The best shape of cluster for the Hubbard model on the ladder with unequal legs at n = 1

Spin-½ electrons move on an infinite one-dimensional lattice with sites A and B in each cell. Each cell's bonds, with the far end's cell offset in brackets, are of three types:
  α (one leg): A–A(1), with t = 1
  β (the other leg): B–B(1), with t = 0.8
  γ (rungs): A–B, with t = 0.5
Each site has three bonds.

  H = −Σ_bonds t T_ij + Σ_sites (U/2) q_i²,

with T_ij = Σ_σ (c†_iσ c_jσ + h.c.) and q_i = n_i − 1. Here U = 6. There is n = 1 electron per site, and e is the ground-state energy per site.

Which of these clusters of seven sites gives the highest lower bound on e? Sites are named by position, so B1 is site B of cell 1.
  (a) A0 B0 B1 B2 A3 B3 A4
  (b) A0 A1 B1 B2 B3 B4 B5
  (c) A0 A1 B1 A2 A3 B3 B4
  (d) A0 B0 A1 B1 B2 A3 B3
  (e) B0 A1 B1 A2 B2 B3 B4
  (f) A0 A1 A2 B2 A3 B3 B4
  (g) A0 A1 B1 A2 B2 A3 A4
  (h) A0 B0 A1 B1 A2 B2 B3
  (i) A0 B0 A1 B1 A2 B2 A3

Bounds are rounded outwards (lower ones down, upper ones up). Gaps come from the printed numbers.

Averaging a ground state over the lattice's symmetries keeps its energy and gives equivalent terms equal means. So if a cluster operator h has the same total coefficient, for each type of term, as one cell of H, then 2e = ⟨h⟩, which is at least the lowest level λ of h over all sectors of particle number and Sᶻ. Particle–hole symmetry makes a chemical potential unnecessary. A cluster's means refer to the lowest state of h, or to a mixture if there are several. A cell has one α bond, one β bond and one γ bond, so with the sites numbered as listed, equal weights are:
cluster | bonds | shape | weight of a bond (α, β, γ) | of a site (A, B)
(a) | α 57, β 23 34 46, γ 12 56 | path | 1, 1/3, 1/2 | 1/3, 1/4
(b) | α 12, β 34 45 56 67, γ 23 | path | 1, 1/4, 1 | 1/2, 1/5
(c) | α 12 24 45, β 67, γ 23 56 | tree | 1/3, 1, 1/2 | 1/4, 1/3
(d) | α 13, β 24 45 57, γ 12 34 67 | 4-ring, three dangling sites | 1, 1/3, 1/3 | 1/3, 1/4
(e) | α 24, β 13 35 56 67, γ 23 45 | 4-ring, three dangling sites | 1, 1/4, 1/2 | 1/2, 1/5
(f) | α 12 23 35, β 46 67, γ 34 56 | 4-ring, three dangling sites | 1/3, 1/2, 1/2 | 1/4, 1/3
(g) | α 12 24 46 67, β 35, γ 23 45 | 4-ring, three dangling sites | 1/4, 1, 1/2 | 1/5, 1/2
(h) | α 13 35, β 24 46 67, γ 12 34 56 | two 4-rings, one dangling site | 1/2, 1/3, 1/3 | 1/3, 1/4
(i) | α 13 35 57, β 24 46, γ 12 34 56 | two 4-rings, one dangling site | 1/3, 1/2, 1/3 | 1/4, 1/3

Upper bounds come from trial states. Uncorrelated sites, filled at random so as to minimize just the on-site terms, have energy 0. A Hartree–Fock state in a doubled cell (local spins up to 0.46, hardly any net spin) gives e ≤ −0.3019. Matrix-product states of bond dimension 16, 40 and 100 give e ≤ −0.3630, −0.3699 and −0.3718. A gap is the distance from a lower bound to −0.3718, relative to the energy 0.3718 gained over the uncorrelated sites.

N lists the particle numbers in one optimal mixture, with uncertified probabilities.
cluster | equal weights | optimized weights | gap | N | seconds
(a) | −0.8679 | −0.7245 | 95% | 6 (0.09), 7 (0.82), 8 (0.09) | 1
(b) | −0.7421 | −0.7177 | 93% | 6 (0.022), 7 (0.955), 8 (0.023) | 1
(c) | −0.7834 | −0.6444 | 73% | 6 (0.057), 7 (0.887), 8 (0.056) | 1
(d) | −0.8366 | −0.6770 | 82% | 6 (0.099), 7 (0.802), 8 (0.097), others (0.002) | 1
(e) | −0.6993 | −0.6634 | 78% | 7 | 1
(f) | −0.5433 | −0.4561 | 23% | 6 (0.01), 7 (0.98), 8 (0.01) | 2
(g) | −0.6338 | −0.5878 | 58% | 7 | 1
(h) | −0.5334 | −0.4529 | 22% | 7 | 1
(i) | −0.5300 | −0.4459 | 20% | 7 | 1

Cluster (i) is best either way. Reweighting helps (d) most, by 0.1596.

The weights of (a) round to
  h = −T_57 − 0.14 T_23 − 0.37 T_34 − 0.29 T_46 − 0.01 T_12 − 0.49 T_56 + 2.4 q_5² + 0.6 q_7² + 0.02 q_2² + 0.97 q_3² + 1.39 q_4² + 0.62 q_6².
With 0, 1, 2, … electrons the lowest levels are about 6.00, 3.07, 1.37, 0.08, −0.94, −1.39, −1.449, −1.449, −1.449, −1.39, −0.94, 0.08, 1.37, 3.07, 6.00. The proved minimum gives e ≥ −1.4491/2 ≥ −0.7246. A separate certificate, not shown, has less rounded coefficients, and its own minimum over all particle numbers gives −0.7245.

The weights of (h) round to
  h = −0.48 T_13 − 0.52 T_35 − 0.22 T_24 − 0.4 T_46 − 0.18 T_67 − 0.03 T_12 − 0.33 T_34 − 0.14 T_56 + 0.19 q_1² + 2.46 q_3² + 0.35 q_5² + 0.14 q_2² + 1.52 q_4² + 1.34 q_6².
The levels are about 6.00, 3.23, 1.33, 0.13, −0.53, −0.73, −0.881, −0.906, −0.881, −0.73, −0.53, 0.13, 1.33, 3.23, 6.00. The proved minimum gives e ≥ −0.9061/2 ≥ −0.4531. A separate certificate with less rounded coefficients gives −0.4529.

For (i), h is the sum over rows of the coefficient times the average of the operators.
operators | equal share | mean at equal shares (uncertified) | optimized coefficient, rounded
T_ij on α bonds, total −1:
  T_13 | 1/3 | 1.19 | −0.27
  T_35 | 1/3 | 0.65 | −0.5
  T_57 | 1/3 | 1.21 | −0.23
T_ij on β bonds, total −0.8:
  T_24 | 1/2 | 0.89 | −0.39
  T_46 | 1/2 | 0.95 | −0.41
T_ij on γ bonds, total −0.5:
  T_12 | 1/3 | 0.23 | −0.04
  T_34 | 1/3 | 0.14 | −0.32
  T_56 | 1/3 | 0.23 | −0.14
q_i² on A, total 3:
  q_1² | 1/4 | 0.13 | 0.17
  q_3² | 1/4 | 0.17 | 1.48
  q_5² | 1/4 | 0.18 | 1.33
  q_7² | 1/4 | 0.12 | 0.02
q_i² on B, total 3:
  q_2² | 1/3 | 0.09 | 0.19
  q_4² | 1/3 | 0.16 | 2.46
  q_6² | 1/3 | 0.10 | 0.35
The levels are about 6.00, 3.30, 1.33, 0.12, −0.43, −0.66, −0.84, −0.892, −0.84, −0.66, −0.43, 0.12, 1.33, 3.30, 6.00. The proved minimum gives e ≥ −0.8919/2 ≥ −0.4460. A separate certificate with less rounded coefficients gives −0.4459. Equal weights let ⟨T_57⟩ exceed ⟨T_35⟩ by 0.56, and the optimum brings both to about 0.91.

The gap 0.0741 of (i) splits among the terms of H by the difference of their uncertified means:
term | coefficient per site | mean in the bound | in the best trial state | part of the gap
T_ij on α bonds | −0.5 | 0.9128 | 0.7482 | 0.082
T_ij on β bonds | −0.4 | 0.8398 | 0.6307 | 0.084
T_ij on γ bonds | −0.25 | 0.2150 | 0.2260 | −0.003
q_i² on A | 1.5 | 0.1507 | 0.1206 | −0.045
q_i² on B | 1.5 | 0.1162 | 0.0868 | −0.044

Two shapes can share H, each adding its own λ. Pairing (i) with (e) gives −0.4351, with (h) −0.4388, with (b) −0.4410, with (g) −0.4425, with (d) −0.4431 and with (a) −0.4456, and pairing it with (c) or (f) gains nothing at this precision.

Result: −0.4351 ≤ e ≤ −0.3718, a gap of 17%. The lower bound comes from pairing (i) with (e), by a separate certificate that is not shown. The best mean-field energy found, −0.3019, is too high by 0.0699 to 0.1332.

With U tripled, the optimized bounds become (a) −0.2887, (b) −0.2863, (c) −0.2367, (d) −0.2740, (e) −0.2709, (f) −0.1542, (g) −0.2253, (h) −0.1532 and (i) −0.1499, so the lead is unchanged.